Ising model on the breathing kagome lattice, with J₁, J₂, J₄, J₄′, J₅ and J₆

The infinite breathing kagome lattice has sites (0,0), (2,0), (0,2), repeated with periods (5,0) and (0,5), with metric R² = x² + xy + y². Each site has a spin σ = ±1, and H = Σ J σᵢσⱼ, counting each pair once, with couplings labelled by symmetry class.

class | R² | example | pairs per site
1 | 4 | (0,0) to (2,0) | 1
2 | 9 | (−3,0) to (0,0) | 1
4 | 25 | (0,0) to (5,0) | 2
4′ | 25 | (0,2) to (5,2) | 1
5 | 39 | (0,0) to (5,2) | 2
6 | 49 | (0,−3) to (5,0) | 2

Bound the ground-state energy per site, E₀, for (J₁, J₂, J₄, J₄′, J₅, J₆) = (5, 1, 1, 4, −2, −4), (5, −2, 1, −2, 2, −1), (6, −2, 5, 3, 1, −2), (20, −5, −11, 2, 9, −5) and (6, 2, 1, −1, 1, 1).

With spatial averages C = ⟨σᵢσⱼ⟩, the energy per site is E = J₁C₁ + J₂C₂ + 2J₄C₄ + J₄′C₄′ + 2J₅C₅ + 2J₆C₆. An inequality that holds in every state of a small cluster can be averaged over all the cluster's symmetry images. That makes it a linear constraint on these moments in any configuration, periodic or not. Below, a, b, c, … are the values on a cluster's sites, in order, and brackets give the classes of their pairs. Each step adds a constraint that the last optimum violates, and minimizes E again. The steps were picked from a wider search, with the final certificate known.

For (5, 1, 1, 4, −2, −4), E = 5C₁ + C₂ + 2C₄ + 4C₄′ − 4C₅ − 8C₆. Term by term, E ≥ −24 at the moments (C₁, C₂, C₄, C₄′, C₅, C₆) = (−1, −1, −1, −1, 1, 1).
On the triangle a (2,0), b (0,2), c (5,5) [ab in class 1; ac, bc in 6], ⟨(a+b−c)²⟩ = 3 + 2C₁ − 4C₆ ≥ 1, as the sum is odd, so L₁ = 1 + C₁ − 2C₆ ≥ 0. It was −2 at the last optimum; now linear programming gives E ≥ −16 at (−1, −1, −1, −1, 1, 0).
On the equilateral triangle a (0,0), b (5,0), c (0,5) [ab, ac in 4; bc in 4′], (a+b+c)² ≥ 1 gives L₂ = 1 + 2C₄ + C₄′ ≥ 0. It was −2; now E ≥ −14 at (−1, −1, 0, −1, 1, 0).
On (0,0), (5,2), (2,5) [bc in 2; ab, ac in 5], (b+c−a)² ≥ 1 gives L₃ = 1 + C₂ − 2C₅ ≥ 0. It was −2; now E ≥ −12 at (−1, 1, 0, −1, 1, 0).
On (0,0), (2,0), (0,2) [all pairs in class 1], (a+b+c)² ≥ 1 gives L₄ = 1 + 3C₁ ≥ 0. It was −2; now E ≥ −34/3 at (−1/3, 1, 0, −1, 1, 1/3).
On (0,0), (0,2), (5,2) [ab in 1; bc in 4′; ac in 5], (b+c−a)² ≥ 1 gives L₅ = 1 − C₁ + C₄′ − C₅ ≥ 0. It was −2/3; now E ≥ −10 at (−1/3, −1/3, 0, −1, 1/3, 1/3).
The certificate is E + 10 = 4L₁ + L₂ + L₃ + L₄ + 2L₅ + (1 + C₄′), in which no term is negative. From above, a search of periodic cells suggests σ = −1 only at (0,−3), (0,0), (5,0), (0,2), (−3,5), (2,5), with periods (10,0), (0,10) (12-site cell). Per cell 8 of 12, 8 of 12, 12 of 24, 12 of 12, 8 of 24 and 8 of 24 pairs are antiparallel, which matches the optimum, so E₀ = −10.
Relative to the ordering energy (a uniformly random configuration’s energy minus this one’s), 10, the gap went 140%, 60%, 40%, 20%, 13%, 0, and dropping one constraint reopens it to 53% (L₁), 20% (L₂), 13% (L₃), 20% (L₄) or 13% (L₅). For general couplings the multipliers are −J₆ on L₁, J₄ on L₂, J₂ on L₃, (J₁ − 2J₂ − 2J₅ + J₆)/3 on L₄, −2J₂ − 2J₅ on L₅ and 2J₂ − J₄ + J₄′ + 2J₅ on (1 + C₄′). Varying J₄ alone, the proof holds for 0 ≤ J₄ ≤ 2.

For (5, −2, 1, −2, 2, −1), E = 5C₁ − 2C₂ + 2C₄ − 2C₄′ + 4C₅ − 2C₆. With L₁ to L₅, E ≥ −37/3 at (−1/3, 1, −1, 1, −1, 1/3).
On (0,−3), (0,0), (5,0) [ab in 2; bc in 4; ac in 6], (b+c−a)² ≥ 1 gives L₆ = 1 − C₂ + C₄ − C₆ ≥ 0. It was −4/3; now E ≥ −29/3 at (−1/3, 1, −1, 1, −1, −1).
On (2,−5), (−5,0), (0,2) [all pairs in class 5], (a+b+c)² ≥ 1 gives L₇ = 1 + 3C₅ ≥ 0. It was −2; now E ≥ −7 at (−1/3, 1, −1, 1, −1/3, −1).
On (−5,0), (0,0), (0,2) [bc in 1; ab in 4; ac in 5], (a+b+c)² ≥ 1 gives L₈ = 1 + C₁ + C₄ + C₅ ≥ 0. It was −2/3, but (−1/3, 1, −1/3, 1, −1/3, −1/3) still reaches −7.
On a (0,2), b (2,0), c (2,5), d (5,2) [ab in 1; cd in 2; bc, da in 4′], one of a ≠ b, b = c, c = d, d = a must fail. Their failure rates obey (1 + C₁)/2 + 2(1 − C₄′)/2 + (1 − C₂)/2 ≥ 1, or L₉ = 2 + C₁ − C₂ − 2C₄′ ≥ 0. It was −4/3; now E ≥ −19/3 at (−1/3, 1/3, −1/3, 2/3, −1/3, 1/3).
On a (2,−5), b (0,−3), c (5,−3), d (0,0), e (2,0), f (5,0), add these lines, whose means follow the arrows:
  ab + de → 2C₁
  ef − bd − 2ce → −2C₂
  df → C₄
  −ae − 2bc → −3C₄′
  −(af + bf) → −2C₆
  be − ad → 0, in a further class 3, with R² = 19
Over 2⁶ states the least sum is −4, so L₁₀ = 4 + 2C₁ − 2C₂ + C₄ − 3C₄′ − 2C₆ ≥ 0. It was −1/3; now E ≥ −55/9 at (−1/3, 5/9, −1/3, 5/9, −1/3, 1/9).
The certificate is E + 55/9 = L₄ + (2/3)L₆ + (10/9)L₇ + (2/3)L₈ + (2/3)L₁₀. Take σ = −1 only where x − y ≡ 0, 2, 3, 7, 8, 10, 13, 20, 27 mod 30 (18-site cell). Per cell 12 of 18, 4 of 18, 24 of 36, 4 of 18, 24 of 36 and 16 of 36 pairs are antiparallel, which matches the optimum, so E₀ = −55/9.
Relative to the ordering energy, 55/9, the gap went 102%, 58%, 15%, 15%, 3.6%, 0, and dropping one constraint reopens it to 25% (L₄), 7.3% (L₆), 36% (L₇), 5.8% (L₈) or 3.6% (L₁₀). The simpler choice of σ = +1 only at (0,0), (0,2), (5,2), (2,5), (5,5), with periods (10,0), (0,10) (12-site cell) has moments (−1/3, 1/3, −2/3, 2/3, 0, 0), so the certificate's nonzero term is L₇ = 1, and it lies (10/9)·1 = 10/9 above the lower bound.

For (6, −2, 5, 3, 1, −2), E = 6C₁ − 2C₂ + 10C₄ + 3C₄′ + 2C₅ − 4C₆. With L₁ to L₁₀, E ≥ −9 at (−1/3, 1/3, −1/3, −1/3, −1/3, 1/3).
On a (0,0), b (5,0), c (5,2), d (−3,5), e (0,5) [bc in 1; de in 2; ad, ce in 3; ab, ae in 4; be in 4′; ac in 5; bd, cd in 6], ⟨(a+b+c−d+e)²⟩ = 5 + 2C₁ − 2C₂ + 4C₄ + 2C₄′ + 2C₅ − 4C₆ ≥ 1, so L₁₁ = 2 + C₁ − C₂ + 2C₄ + C₄′ + C₅ − 2C₆ ≥ 0. It was −2/3, but (−1/3, 0, −2/3, 1/3, 0, 1/3) still reaches −9.
On a (2,−5), b (0,0), c (2,0), d (5,0), e (0,2) [bc, be, ce in 1; cd in 2; ab, de in 3; bd in 4; ac in 4′; ae in 5; ad in 6], ⟨(b+c+d+e−a)²⟩ = 5 + 6C₁ + 2C₂ + 2C₄ − 2C₄′ − 2C₅ − 2C₆ ≥ 1, so L₁₂ = 2 + 3C₁ + C₂ + C₄ − C₄′ − C₅ − C₆ ≥ 0. It was −1/3; now E ≥ −239/27 at (−1/3, 1/9, −17/27, 7/27, −1/27, 7/27).
On a (0,−3), b (−5,0), c (0,0), d (−5,2), e (0,2) [bd, ce in 1; ac in 2; ab, cd in 3; ad, ae, bc in 4; de in 4′; be in 5], ⟨(a+b+c+d+e)²⟩ = 5 + 4C₁ + 2C₂ + 6C₄ + 2C₄′ + 2C₅ + 4C₃ ≥ 1, so 2 + 2C₁ + C₂ + 3C₄ + C₄′ + C₅ + 2C₃ ≥ 0. On a (2,0), b (5,0), c (0,2), d (0,5), e (5,5) [ac in 1; ab, cd in 2; ad, bc in 3; be, de in 4; bd in 4′; ae, ce in 6], ⟨(b+d+e−a−c)²⟩ = 5 + 2C₁ − 4C₂ + 4C₄ + 2C₄′ − 4C₆ − 4C₃ ≥ 1, so 2 + C₁ − 2C₂ + 2C₄ + C₄′ − 2C₆ − 2C₃ ≥ 0. Adding these two cancels C₃ and leaves L₁₃ = 4 + 3C₁ − C₂ + 5C₄ + 2C₄′ + C₅ − 2C₆ ≥ 0. It was −8/27; now E ≥ −59/7 at (−1/3, 5/21, −5/7, 3/7, 1/21, 1/21).
On a (0,−3), b (−5,0), c (0,0), d (−5,2), e (0,2) [bd, ce in 1; ac in 2; ab, cd in 3; ad, ae, bc in 4; de in 4′; be in 5], ⟨(a+b+c+d+e)²⟩ = 5 + 4C₁ + 2C₂ + 6C₄ + 2C₄′ + 2C₅ + 4C₃ ≥ 1, so 2 + 2C₁ + C₂ + 3C₄ + C₄′ + C₅ + 2C₃ ≥ 0. On a (2,0), b (7,0), c (0,2), d (0,5), e (5,5) [ac in 1; cd in 2; ad, be in 3; ab, de in 4; bc, bd in 5; ae, ce in 6], ⟨(a+b+c−d−e)²⟩ = 5 + 2C₁ − 2C₂ + 4C₄ − 4C₆ − 4C₃ ≥ 1, so 2 + C₁ − C₂ + 2C₄ − 2C₆ − 2C₃ ≥ 0. Adding these two cancels C₃ and leaves L₁₄ = 4 + 3C₁ + 5C₄ + C₄′ + C₅ − 2C₆ ≥ 0. It was −4/21; now E ≥ −25/3 at (−1/3, 1/3, −2/3, 1/3, 0, 0).
The certificate is E + 25/3 = (1/2)L₂ + (1/3)L₄ + L₆ + (1/2)L₈ + L₁₃ + (1/2)L₁₄. Take σ = −1 only at (−3,0), (0,0), (0,2), (5,2), (−3,5), (0,5), with periods (10,0), (0,10) (12-site cell). Per cell 8 of 12, 4 of 12, 20 of 24, 4 of 12, 12 of 24 and 12 of 24 pairs are antiparallel, which matches the optimum, so E₀ = −25/3.
Relative to the ordering energy, 25/3, the gap went 8.0%, 8.0%, 6.2%, 1.1%, 0, and dropping one constraint reopens it to 2.7% (L₂), 1.1% (L₄), 2.7% (L₆), 2.7% (L₈), 2.7% (L₁₃) or 1.1% (L₁₄). As C₄′ = 1/3 − (1/2)L₂ − (1/3)L₄ − L₆ − (1/2)L₈ + L₁₃ − (1/2)L₁₄, any configuration within ε of E₀ has 1/3 − ε ≤ C₄′ ≤ 1/3 + ε.

For (20, −5, −11, 2, 9, −5), E = 20C₁ − 5C₂ − 22C₄ + 2C₄′ + 18C₅ − 10C₆. With L₁ to L₁₄, E ≥ −45 at (−1/3, 1, 1, −1, −1/3, 1/3).
On (−3,0), (0,0), (2,0) [bc in 1; ab in 2; ac in 4], (b+c−a)² ≥ 1 gives L₁₅ = 1 + C₁ − C₂ − C₄ ≥ 0. It was −4/3; now E ≥ −115/3 at (−1/3, −1/3, 1, −1, −1/3, 1/3).
On the sites of L₆, (a+b−c)² ≥ 1 gives L₁₆ = 1 + C₂ − C₄ − C₆ ≥ 0. It was −2/3; now E ≥ −98/3 at (−1/3, 0, 2/3, −1, −1/3, 1/3).
On the sites of L₂, (b+c−a)² ≥ 1 gives L₁₇ = 1 − 2C₄ + C₄′ ≥ 0. It was −4/3; now E ≥ −30 at (−1/3, 0, 2/3, 1/3, −1/3, 1/3).
On a (5,−3), b (0,0), c (2,0), d (5,0), e (0,2), f (5,2), g (−3,5), k (0,5), l (2,5), add:
  5(bc + be) + 3ce + df + kl → 15C₁
  4fl + ad + gk − (ac + eg) → 4C₂
  −3(bd + bk) − 4(af + gl) − 5(ae + cg) → −24C₄
  3(cl + ef) + dk → 7C₄′
  2(bf + bl) → 4C₅
  −3(ak + dg) − 4(al + fg) → −14C₆
  3(cf + el) + dl + fk − 2(ab + bg + ck + de) → 0, in class 3
Over 2⁹ states the least sum is −20, so L₁₈ = 20 + 15C₁ + 4C₂ − 24C₄ + 7C₄′ + 4C₅ − 14C₆ ≥ 0. It was −14/3; now E ≥ −593/21 at (−1/3, 1/21, 13/21, 17/21, −1/3, 1/3).
On a (−3,0), b (2,0), c (−5,2), d (0,2), e (0,5) [ac, bd in 1; de in 2; ad, be in 3; ab in 4; cd in 4′; bc in 5; ae, ce in 6], ⟨(b+d+e−a−c)²⟩ = 5 + 4C₁ + 2C₂ − 2C₄ − 2C₄′ − 2C₅ − 4C₆ ≥ 1, so L₁₉ = 2 + 2C₁ + C₂ − C₄ − C₄′ − C₅ − 2C₆ ≥ 0. It was −8/21; now E ≥ −83/3 at (−1/3, 1/9, 5/9, 5/9, −1/3, 1/3).
The certificate is E + 83/3 = (1/3)L₄ + (35/6)L₇ + (17/2)L₁₅ + (1/2)L₁₈ + (3/2)L₁₉. Take σ = +1 only where x + y ≡ 0 mod 5 (3-site cell). Per cell 2 of 3, 2 of 3, 0 of 6, 0 of 3, 4 of 6 and 4 of 6 pairs are antiparallel, and the moments are (−1/3, −1/3, 1, 1, −1/3, −1/3), so E₀ = −83/3.
Relative to the ordering energy, 83/3, the gap went 63%, 39%, 18%, 8.4%, 2.1%, 0, and dropping one constraint reopens it to 1.9% (L₄), 39% (L₇), 25% (L₁₅), 8.4% (L₁₈) or 2.1% (L₁₉).

For (6, 2, 1, −1, 1, 1), E = 6C₁ + 2C₂ + 2C₄ − C₄′ + 2C₅ + 2C₆. With L₁ to L₁₉, E ≥ −25/3 at (−1/3, −1, −1/3, 1, −1/3, −1).
On (5,−3), (−3,0), (0,5) [all pairs in class 6], (a+b+c)² ≥ 1 gives L₂₀ = 1 + 3C₆ ≥ 0. It was −2; now E ≥ −19/3 at (−1/3, −1, −1/3, 1/3, −1/3, −1/3).
On (0,−3), (−3,0), (0,0) [all pairs in class 2], (a+b+c)² ≥ 1 gives L₂₁ = 1 + 3C₂ ≥ 0. It was −2; now E ≥ −17/3 at (−1/3, −1/3, −1/3, 1, −1/3, −1/3).
On a (0,0), b (2,0), c (5,0), d (5,2), e (−3,5), f (0,5) [ab, cd in 1; bc, ef in 2; ae, bd, bf, df in 3; ac, af, be in 4; cf in 4′; ad in 5; ce, de in 6], ⟨(a+b+2c+d+e−f)²⟩ = 9 + 6C₁ + 2C₂ + 4C₄ − 4C₄′ + 2C₅ + 6C₆ ≥ 1, so L₂₂ = 4 + 3C₁ + C₂ + 2C₄ − 2C₄′ + C₅ + 3C₆ ≥ 0. It was −4/3; now E ≥ −5 at (−1/3, −1/3, −1/3, 1/3, −1/3, −1/3).
On a (0,−5), b (2,−5), c (−5,0), d (−3,0), e (0,0), f (2,0), g (−5,2), k (0,2), l (−5,7), add:
  12(dg + ek) + 10(cd + ef) + 2(cg + fk) → 48C₁
  12de → 12C₂
  10(ce + df) + 2(gl + kl) → 24C₄
  −3(ac + bf) − 10gk → −16C₄′
  8(ck + fg) + 4(dl + el) + 3(af + ag + bc + bk) → 36C₅
  2(cf + cl + fl) − 3(ak + bg) → 0, in a further class 6′, with R² = 49
Over 2⁹ states the least sum is −40, so L₂₃ = 10 + 12C₁ + 3C₂ + 6C₄ − 4C₄′ + 9C₅ ≥ 0. It was −4/3; now E ≥ −73/15 at (−1/3, −1/3, −3/5, 1/5, −1/15, −1/3).
On the sites of L₁₅, (a+b+c)² ≥ 1 gives L₂₄ = 1 + C₁ + C₂ + C₄ ≥ 0. It was −4/15; now E ≥ −33/7 at (−1/3, −1/3, −1/3, 3/7, −1/7, −1/3).
On a (0,−3), b (5,−3), c (−3,0), d (0,0), e (2,0), f (5,0), g (0,2), k (−3,5), l (0,5), m (5,5), add:
  6eg + 3(de + dg) → 12C₁
  5(be + gk) + 3(ad + cd + ef + gl) + bf + kl → 24C₂
  3(ag + ce) + 2(bg + ek) + fm + lm → 12C₄
  −2fl − 3(ab + ck) → −8C₄′
  3(ak + bc) + 2(em + gm) + bl + fk → 12C₆
  bm + km − 2bk → 0, in a further class 7, with R² = 64
Over 2¹⁰ states the least sum is −20, so L₂₅ = 5 + 3C₁ + 6C₂ + 3C₄ − 2C₄′ + 3C₆ ≥ 0. It was −6/7; now E ≥ −14/3 at (−1/3, −1/3, −1/3, 0, −1/3, −1/3).
The certificate is E + 14/3 = L₄ + (1/2)L₈ + (1/2)L₂₀ + (1/6)L₂₁ + (1/6)L₂₃ + (1/6)L₂₅. Take σ = +1 only where x − y ≡ 0, 7, 8, 12, 13 mod 20 (12-site cell). Per cell 8 of 12, 8 of 12, 16 of 24, 6 of 12, 16 of 24 and 16 of 24 pairs are antiparallel, which matches the optimum, so E₀ = −14/3.
Relative to the ordering energy, 14/3, the gap went 79%, 36%, 21%, 7.1%, 4.3%, 1.0%, 0, and dropping one constraint reopens it to 35% (L₄), 8.6% (L₂₀), 2.9% (L₂₃) or 1.0% (L₂₅). Dropping just L₈ or L₂₁ costs nothing. For general couplings the multipliers are (3J₁ − 2J₄ + 3J₄′ − 4J₅)/9 on L₄, (4J₄ + 3J₄′)/2 on L₈, (3J₄′ + 8J₅ + 12J₆ − 8J₄)/18 on L₂₀, (2J₂ − 4J₄ + 3J₄′ + 4J₅)/6 on L₂₁, (4J₅ − 4J₄ − 3J₄′)/18 on L₂₃ and (8J₄ − 3J₄′ − 8J₅)/18 on L₂₅. Varying J₅ alone, the proof holds for 3/4 ≤ J₅ ≤ 11/8.

The searches whose results were kept took 1 s.